Two-sided Dirac bounds for a quark with scalar confinement

In the continuum in three dimensions (ħ = c = 1, unit mass), the radial Dirac equations are G′ + κG/r = (1 + S + E − V)F and F′ − κF/r = (1 + S − E + V)G, with V = 0 and S = 0.05r. Bound the lowest level above −1 for κ = −1, κ = −2 and κ = 1. Errors are relative to E.

Bounds are rounded outwards (lower ones down, upper ones up). Errors come from the printed numbers.

Eliminating F shows that Q = ∫[(G′ + κG/r)²/(1 + S + E − V) + (1 + S − E + V)G²] dr vanishes on an eigenfunction. Its denominator is positive for E > −1, as V ≤ S. Completing the square with any guess y(r) for −F/G gives Q ≥ ∫(1 + y²)(L − E)G² dr, where L = V + ((1 + S)(1 − y²) + y′ − 2κy/r)/(1 + y²). So E ≥ inf L. Since Q falls as E rises, any G with Q < 0 at a trial energy puts a level below it (Talman's minimax). Averages are taken in G². From a simple start, and with coefficients from convex optimization, each step adds the term that does best and can be rounded and proved in interval arithmetic, with near ties going to the shorter formula. A few of the others, picked by rank, are compared with it, using unrounded and uncertified optima. The tables give L at a few radii, the lower bound's error, and the time to round and prove it. Errors are measured from the middle of a validated node count's interval.

Take κ = −1.
1. With y = 0.17, L = V + (0.9711(1 + S) + 0.34/r)/1.0289 ≥ 1.193, tightest at r ≈ 2.6.
2. Adding r/(10 + r) removes 99% of the error. That gain would be 98% as large with e^(−0.2r) and 45% with r/(0.25 + r²). With y = 0.008 + 0.6887r/(10 + r), y′ + 2y/r = 0.016/r + 1.3774(15 + r)/(10 + r)² and L ≥ 1.23533, tightest at r ≈ 1.7 and 4.6.
3. Adding r/(4 + r²) removes 65% of the error. That gain would be 83% as large with r/√(1 + r²) and 22% with r/(5 + r). With y = 0.002 + 0.697r/(10 + r) + 0.0154r/(4 + r²), y′ + 2y/r = 0.004/r + 1.394(15 + r)/(10 + r)² + 0.0154(12 + r²)/(4 + r²)² and L ≥ 1.23562, tightest at r ≈ 1.0 and 4.0.
4. Adding r/(100 + r²) removes 85% of the error. That gain would be 64% as large with r e^(−0.1r) and 29% with 1/(1 + r). With y = 0.0016 + 0.773r/(10 + r) + 0.0118r/(4 + r²) − 0.586r/(100 + r²), y′ + 2y/r = 0.0032/r + 1.546(15 + r)/(10 + r)² + 0.0118(12 + r²)/(4 + r²)² − 0.586(300 + r²)/(100 + r²)² and L ≥ 1.235751, tightest at r ≈ 2.6 and 5.2.
A node count gives 1.2357737 < E < 1.2357738.
step | L(0.7) | L(1.7) | L(3.1) | L(4.7) | L(7) | error | time
1 | 1.449 | 1.218 | 1.197 | 1.236 | 1.321 | 3.5% | 10 ms
2 | 1.24034 | 1.23535 | 1.23556 | 1.23534 | 1.23718 | 0.036% | 80 ms
3 | 1.23574 | 1.23564 | 1.23566 | 1.23569 | 1.23783 | 0.012% | 0.2 s
4 | 1.235787 | 1.235780 | 1.235754 | 1.235755 | 1.235802 | 0.0018% | 0.3 s
G = r e^(−0.44r) has ⟨V + S⟩ = 15/88 ≈ 0.17045 and ⟨0.44²/(2.251 + S − V)⟩ ≈ 0.08008, whose sum is below 0.251, so E ≤ 1.251 (1.2%). G = r e^(−1.13√(r² + 64)) has ⟨V + S⟩ ≈ 0.15947326 and ⟨(1.13r/√(64 + r²))²/(2.23581 + S − V)⟩ ≈ 0.07633586, whose sum is below 0.23581, so E ≤ 1.23581 (0.0029%). The Schrödinger equation gives about 1.2519, rest mass included, which these bounds exclude even without the node count.

Take κ = −2.
1. With y = 0.2, L = V + (0.96(1 + S) + 0.8/r)/1.04 ≥ 1.299, tightest at r ≈ 4.1.
2. Adding r e^(−0.05r) removes 99% of the error. That gain would be 99% as large with e^(−0.1r). With y = 0.018 + 0.05116r e^(−0.05r), y′ + 4y/r = 0.072/r + 0.002558(100 − r)e^(−0.05r) and L ≥ 1.33164, tightest at r ≈ 2.9 and 6.2.
3. Adding r/√(100 + r²) removes 76% of the error. That gain would be 58% as large with r e^(−2r). With y = 0.003 + 0.11r e^(−0.05r) − 0.4796r/√(100 + r²), y′ + 4y/r = 0.012/r + 0.0055(100 − r)e^(−0.05r) − 1.9184(125 + r²)/(100 + r²)^(3/2) and L ≥ 1.33199, tightest at r ≈ 2.1 and 5.0.
A node count gives 1.3320992 < E < 1.3320993.
step | L(2) | L(2.9) | L(4.4) | L(6.1) | L(9) | error | time
1 | 1.400 | 1.322 | 1.301 | 1.331 | 1.424 | 2.5% | 10 ms
2 | 1.33308 | 1.33165 | 1.33191 | 1.33164 | 1.33594 | 0.034% | 90 ms
3 | 1.33200 | 1.33203 | 1.33200 | 1.33204 | 1.33464 | 0.0082% | 0.2 s
G = r² e^(−0.54r) has ⟨V + S⟩ = 25/108 ≈ 0.23148 and ⟨0.54²/(2.345 + S − V)⟩ ≈ 0.11335, whose sum is below 0.345, so E ≤ 1.345 (0.97%). G = r² e^(−1.27√(r² + 100)) has ⟨V + S⟩ ≈ 0.22472626 and ⟨(1.27r/√(100 + r²))²/(2.33213 + S − V)⟩ ≈ 0.10739660, whose sum is below 0.33213, so E ≤ 1.33213 (0.0023%).

Take κ = 1.
1. With y = −1.3/r + 0.2, y′ − 2y/r = 3.9/r² − 0.4/r and L ≥ 1.304, tightest at r ≈ 0 and 3.9.
2. Adding r/(10 + r) removes 99% of the error. That gain would be 99.9% as large with r e^(−0.05r). With y = −1.26/r + 0.006 + 0.681r/(10 + r), y′ − 2y/r = 3.78/r² − 0.012/r − 1.362(5 + r)/(10 + r)² and L ≥ 1.3373, tightest at r ≈ 2.4 and 5.2.
3. Adding r e^(−0.1r) removes 93% of the error. That gain would be 95% as large with r/(100 + r²). With y = −1.28328/r + 0.0244 + 0.767r/(10 + r) − 0.013836r e^(−0.1r), y′ − 2y/r = 3.84984/r² − 0.0488/r − 1.534(5 + r)/(10 + r)² + 0.0013836(10 + r)e^(−0.1r) and L ≥ 1.337747, tightest at r ≈ 2.8 and 5.8.
A node count gives 1.3377830 < E < 1.3377831.
step | L(1) | L(2.8) | L(4.3) | L(6.1) | L(9) | error | time
1 | 1.484 | 1.323 | 1.307 | 1.344 | 1.445 | 2.5% | 80 ms
2 | 1.34582 | 1.33738 | 1.33744 | 1.33757 | 1.34318 | 0.036% | 0.2 s
3 | 1.33900 | 1.337748 | 1.337761 | 1.337749 | 1.337838 | 0.0027% | 0.4 s
G = r² e^(−0.53r) has ⟨V + S⟩ = 25/106 ≈ 0.23585 and ⟨(3/r − 0.53)²/(2.351 + S − V)⟩ ≈ 0.11495, whose sum is below 0.351, so E ≤ 1.351 (0.99%). G = r² e^(−1.25√(r² + 100)) has ⟨V + S⟩ ≈ 0.22673860 and ⟨(3/r − 1.25r/√(100 + r²))²/(2.33781 + S − V)⟩ ≈ 0.11106638, whose sum is below 0.33781, so E ≤ 1.33781 (0.0020%).

Without the node counts, the best bounds above put E(−2) − E(−1) between 0.09618 and 0.09638, and E(1) − E(−2) between 0.00561 and 0.00582, which fixes the sign of this spin–orbit splitting.